Band bottom of a hexagonal array of quantum dots with plane group p6

A particle in the infinite continuum has H = −∇²/(4π²) + V. The cell is spanned by two unit vectors 120° apart. With centres in fractional coordinates, V = −3 in discs of radius 0.08 centred at (0.05, 43/60), (17/60, 1/3), (1/3, 0.05), (2/3, 0.95), (43/60, 2/3) and (0.95, 17/60); and V = 0 elsewhere. Bound its least energy E₀.

Bounds are rounded outwards (lower ones down, upper ones up), and each term in a sum's upper bound is rounded up. Percentage widths come from the printed numbers.

The discs fill f = 6×π×0.08²/(√3/2) ≈ 0.1393 of the cell. So ⟨V⟩ ≈ −0.4179, its variance is σ² ≈ 1.079, and −3 ≤ E₀ ≤ −0.417. Wave vectors are listed in the reciprocal basis, so exp(2πi G·r) is periodic for integers G = (h, j), and |G|² = (4/3)[h² + hj + j²]. The ground state is periodic, and every wave but the constant has kinetic energy t = |G|² ≥ 4/3. Temple's bound fails, since 4/3 − 3 doesn't exceed ⟨V⟩. Capping all those t at 4/3 lowers H to 4/3 + V minus 4/3 times the projector on the constant. So E is a lower bound if 4/3 + V − E is positive, with harmonic mean at least 4/3. At E = −1.953 that mean is 1/(0.1393/(4/3 − 1.047) + 0.8607/(4/3 + 1.953)) ≈ 1.3362.

The Fourier coefficients are V(G) = V f F S, where F = 2J₁(x)/x at x = 2π|G| × radius, and S is the mean of exp(−2πi G·r) over the centres. Let w sum |V(G)|² over a set of equivalent G, so that by Parseval the w total σ². Off the constant, H ≥ t − 3, so by the Schur complement any E below −5/3 with Σ w/(t − 3 − E) ≤ ⟨V⟩ − E is a lower bound. Try E = −1.673, with F and w calculated from unrounded values:

G | count | t | x | F | S | w | w/(t − 1.327) ≤
(1, 0) | 6 | 4/3 | 0.58 | 0.958 | 0.081 | 0.0063233 | 0.9985
(1, 1) | 6 | 4 | 1.01 | 0.879 | −0.461 | 0.1717 | 0.0643
(2, 0) | 6 | 16/3 | 1.16 | 0.841 | −0.202 | 0.0301 | 0.0076
(1, 2) | 6 | 28/3 | 1.54 | 0.733 | −0.319 | 0.05726 | 0.0072
(2, 1) | 6 | 28/3 | 1.54 | 0.733 | 0.336 | 0.06351 | 0.0080
(3, 0) | 6 | 12 | 1.74 | 0.666 | 0.725 | 0.2444 | 0.0229
(2, 2) | 6 | 16 | 2.01 | 0.573 | −0.256 | 0.0226 | 0.0016
(1, 3) | 6 | 52/3 | 2.09 | 0.544 | −0.298 | 0.0275 | 0.0018
(3, 1) | 6 | 52/3 | 2.09 | 0.544 | 0.676 | 0.1415 | 0.0089

The remaining 0.3141, or 29% of σ², has t ≥ 64/3 and adds at most 0.0158. The total, 1.1366, is under ⟨V⟩ − E ≥ 1.2551, so E₀ ≥ −1.673, which beats −1.953.

In real space, cut out a disc of radius 0.155 around each dot, with a free (Neumann) wall, which can only lower the energy. These don't overlap, and H ≥ 0 between them. At E = −0.896 the radial solution J₀(qr) has q ≈ 9.114, no node, and u′/u ≈ −3.56 at r = 0.08. The outer solution, with decay rate 5.947 and no slope at the wall, has the lower value −3.57 there. Joined, they make a positive u with Hu ≥ Eu, so E₀ ≥ −0.896, which is better than −1.673.

Now keep all waves below t = Λ, and write [g] for a function's matrix in them. Schur's bound subtracts ([V²] − [V]²)/(Λ − 3 − E) from [V]. Capping the kinetic energy at Λ replaces [V] by [1/(Λ + V − E)]⁻¹ − Λ + E, since a positive g is at least [1/g]⁻¹. Either way, E is a lower bound if t plus that matrix has no eigenvalue below E.

waves | Λ | Ritz (upper) | Schur | capped | width/(⟨V⟩ − E₀) | time
1 | 4/3 | −0.41 | −2.26 | −1.96 | 1275% | 3 ms
7 | 4 | −0.42 | −0.98 | −0.90 | 395% | 3 ms
19 | 28/3 | −0.47 | −0.64 | −0.62 | 123% | 3 ms
73 | 28 | −0.534 | −0.551 | −0.550 | 13% | 7 ms
199 | 76 | −0.5383 | −0.5422 | −0.5421 | 3.1% | 36 ms
595 | 676/3 | −0.53947 | −0.54017 | −0.54017 | 0.58% | 0.5 s

So −0.54017 ≤ E₀ ≤ −0.53947. The table's percentages take ⟨V⟩ − E₀ as 0.12157. From 73 waves on, the width falls about as Λ^−1.5. The Ritz state has kinetic energy 0.14, and 23% of its weight in the discs, which fill 14%.

Second-order perturbation theory has Σw/t ≈ 0.0047 + 0.0429 + 0.0056 + 0.0061 + 0.0068 + 0.0204 + 0.0014 + 0.0016 + 0.0082, plus at most 0.0148. Its energy, in [−0.531, −0.515], is provably too high.

At other strengths:

V scaled by | ⟨V⟩ | capped, one wave | E₀ from 199 waves
−1 | 0.418 | 0.132 | [0.3306, 0.3327]
0.25 | −0.104 | −0.183 | [−0.1113, −0.1110]
1 | −0.418 | −1.953 | [−0.5421, −0.5383]
4 | −1.672 | −10.872 | [−4.376, −4.279]